Lehmann's bounds on four ¹A₁g levels of He₄⁶⁺ (square, R = 1.25 bohr)

Two electrons move in the continuum around fixed nuclei: He(1), He(2), He(3) and He(4) go round a square of side R, where R = 1.25. In atomic units Ĥ = h₁ + h₂ + 1/r₁₂, with h = −∇²/2 − 2/r_He(1) − 2/r_He(2) − 2/r_He(3) − 2/r_He(4). Energies omit the nuclear repulsion, 4·4/1.25 + 2·4/1.768 ≈ 17.325. The point group is D4h, with He(1) at (0.88, 0, 0), He(2) at (0, 0.88, 0), He(3) at (−0.88, 0, 0) and He(4) at (0, −0.88, 0). In the sector ¹A₁g (totally symmetric), the levels are E₀ ≤ E₁ ≤ …, with each multiplet counted once. Enclose the lowest few together.

Energy bounds are rounded outwards (lower ones and ρ down, upper ones up), and certified gaps are rounded up. Heights above E₀ and their percentages come from the printed bounds.

The states of h below −1.57 are counted by the eigenvalues above 1 of its Birman–Schwinger kernel. Expanding that in 2024 Sturmians, with a bound on the rest, shows that eigenvalue number 29 is at most 0.956, so there are only 28: 5×a₁g + 5×eu + 2×b₁g + 3×a₂u + 2×b₂g + 2×eg + b₂u + b₁u. Gaussian orbitals |i⟩ approximate those, and 2×eu + 2×a₁g + b₂g + eg more allow for correlation. Bounds on their residuals prove h ≥ Σ eᵢ|i⟩⟨i| − 1.57(1 − P), where P projects on all 37. These are the main ones used below, with their radius about the centre of charge and their e:

orbital | √⟨r²⟩ | e
1a₁g | 0.909 | −7.296
1eu | 1.10 | −5.902
1b₁g | 1.24 | −4.607
2a₁g | 1.7 | −3.539
3a₁g | 1.8 | −3.001
4a₁g | 3.0 | −2.040
5a₁g | 3.3 | −1.773

Without repulsion a configuration has its bare energy, the sum of its e. A state with an electron outside P is only known to lie above −7.296 − 1.57 = −8.866, a ceiling on every bound from these orbitals. Bazley's projection restores part of the repulsion: by Cauchy–Schwarz, 1/r₁₂ is at least the operator that is (Q r₁₂ Q)⁻¹ on a set Q of configurations and 0 elsewhere, so that replacement lowers every level.

Alone in Q, a configuration is lifted by 1/⟨r₁₂⟩, which is less than its true ⟨1/r₁₂⟩, while the others stay at their bare energies. The lowest few are:

sector | configuration | bare | ⟨r₁₂⟩ | bare + 1/⟨r₁₂⟩ | ⟨1/r₁₂⟩
¹A₁g | (1a₁g)² | −7.296 − 7.296 = −14.592 | 1.183 | −13.75 | 1.09
¹A₁g | (1eu)² | −5.902 − 5.902 = −11.804 | 1.377 | −11.08 | 1.09
¹A₁g | 1a₁g 2a₁g | −7.296 − 3.539 = −10.835 | 1.731 | −10.26 | 0.833
¹A₁g | 1a₁g 3a₁g | −7.296 − 3.001 = −10.297 | 1.849 | −9.76 | 0.671
¹A₁g | 1a₁g 4a₁g | −7.296 − 2.040 = −9.336 | 2.909 | −8.99 | 0.488
¹A₁g | (1b₁g)² | −4.607 − 4.607 = −9.214 | 1.608 | −8.59 | 0.874
¹A₁g | 1a₁g 5a₁g | −7.296 − 1.773 = −9.069 | 3.192 | −8.76 | 0.401

That projection supplies a ρ ≤ Eₙ. Take the lowest n Ritz functions ψ of K correlated Gaussians, with upper bounds λ and residuals r = (Ĥ − λ)ψ. If their matrix of (Ĥ − x)(Ĥ − ρ) has k negative eigenvalues, then at least k levels lie between x and ρ, so Eₙ₋ₖ > x. That is Lehmann's bound. Even with half its kinetic energy, h is certified to stay above −9.4. So with T the electrons' kinetic energy and any s > 0, Ĥ + c ≥ (T + s)/2 for c = 18.8 + s/2. Dividing the product by Ĥ + c gives a weighted bound, in which (ρ + c)μ takes the place of ‖r‖² when x is near λ, for a certified μ ≥ 2⟨r|(T + s)⁻¹|r⟩. For comparison, "one by one" estimates the gap from applying that to single functions from the top down, each taking as its ρ the better of the result for the level above and Bazley's bound on it.

¹A₁g has 7·8/2 (a₁g⊗a₁g) + 7·8/2 (eu⊗eu) + 2·3/2 (b₁g⊗b₁g) + 3·4/2 (a₂u⊗a₂u) + 3·4/2 (b₂g⊗b₂g) + 3·4/2 (eg⊗eg) + 1·2/2 (b₂u⊗b₂u) + 1·2/2 (b₁u⊗b₁u) = 79 configurations. With Q made from the lowest orbitals:

orbitals | size of Q | E₀ ≥ | E₁ ≥ | E₂ ≥ | E₃ ≥ | E₄ ≥
1 | 1 | −13.747 | −11.804 | −10.835 | −10.297 | −9.336
3 | 2 | −13.697 | −10.998 | −10.835 | −10.297 | −9.336
4 | 3 | −13.693 | −10.960 | −10.835 | −10.297 | −9.336
5 | 4 | −13.688 | −10.958 | −10.835 | −10.297 | −9.336
7 | 7 | −13.662 | −10.945 | −10.297 | −10.207 | −9.336
12 | 13 | −13.656 | −10.919 | −10.195 | −9.729 | −9.336
17 | 24 | −13.648 | −10.911 | −10.166 | −9.728 | −9.069
28 | 47 | −13.646 | −10.901 | −10.162 | −9.705 | −8.954
32 | 62 | −13.631 | −10.883 | −10.129 | −9.704 | −8.913
37 | 79 | −13.623 | −10.858 | −10.121 | −9.690 | −8.907

Take n = 4, ρ = −8.907, s = 5 and c = 21.3. In brackets is each Ritz value's gap to its weighted lower bound, with both rounded outwards:

K | λ₀ | λ₁ | λ₂ | λ₃ | seconds
8 | −13.515 (0.796) | −10.646 (3.167) | −10.010 (2.157) | −9.409 (1.607) | 0.5
16 | −13.566 (0.119) | −10.738 (0.613) | −10.055 (0.947) | −9.598 (0.958) | 1.3
32 | −13.583 (0.027) | −10.780 (0.108) | −10.079 (0.166) | −9.645 (0.362) | 3.1
64 | −13.5866 (0.0043) | −10.786 (0.020) | −10.085 (0.025) | −9.656 (0.074) | 10
128 | −13.58722 (0.00062) | −10.7875 (0.0027) | −10.0861 (0.0032) | −9.658 (0.012) | 45
256 | −13.587301 (0.000063) | −10.78771 (0.00027) | −10.08623 (0.00042) | −9.6590 (0.0015) | 170

At K = 256, the certified gaps compare with the estimates from the matrix's diagonal alone:

level | ‖r‖²/(ρ − λ) | unweighted gap | μ(ρ + c)/(ρ − λ) | weighted gap | one by one
E₀ | 0.291/4.680301 ≈ 0.062 | 0.063 | 2.33×10⁻⁵·12.393/4.680301 ≈ 6.2×10⁻⁵ | 0.000063 | 8.8×10⁻⁵
E₁ | 0.377/1.88071 ≈ 0.20 | 0.21 | 3.93×10⁻⁵·12.393/1.88071 ≈ 0.00026 | 0.00027 | 0.00063
E₂ | 0.164/1.17923 ≈ 0.14 | 0.14 | 3.94×10⁻⁵·12.393/1.17923 ≈ 0.00041 | 0.00042 | 0.0011
E₃ | 0.214/0.7520 ≈ 0.28 | 0.29 | 8.56×10⁻⁵·12.393/0.7520 ≈ 0.0014 | 0.0015 | 0.0014

level | leading configurations (uncertified) | best enclosure | height above E₀
E₀ | (1a₁g)² 97% | [−13.587364, −13.587301] | —
E₁ | (1eu)² 94% | [−10.78798, −10.78771] | [2.799321, 2.799654] (±0.0059%)
E₂ | 1a₁g 2a₁g 92% | [−10.08665, −10.08623] | [3.500651, 3.501134] (±0.0069%)
E₃ | 1a₁g 3a₁g 93% | [−9.6605, −9.6590] | [3.926801, 3.928364] (±0.020%)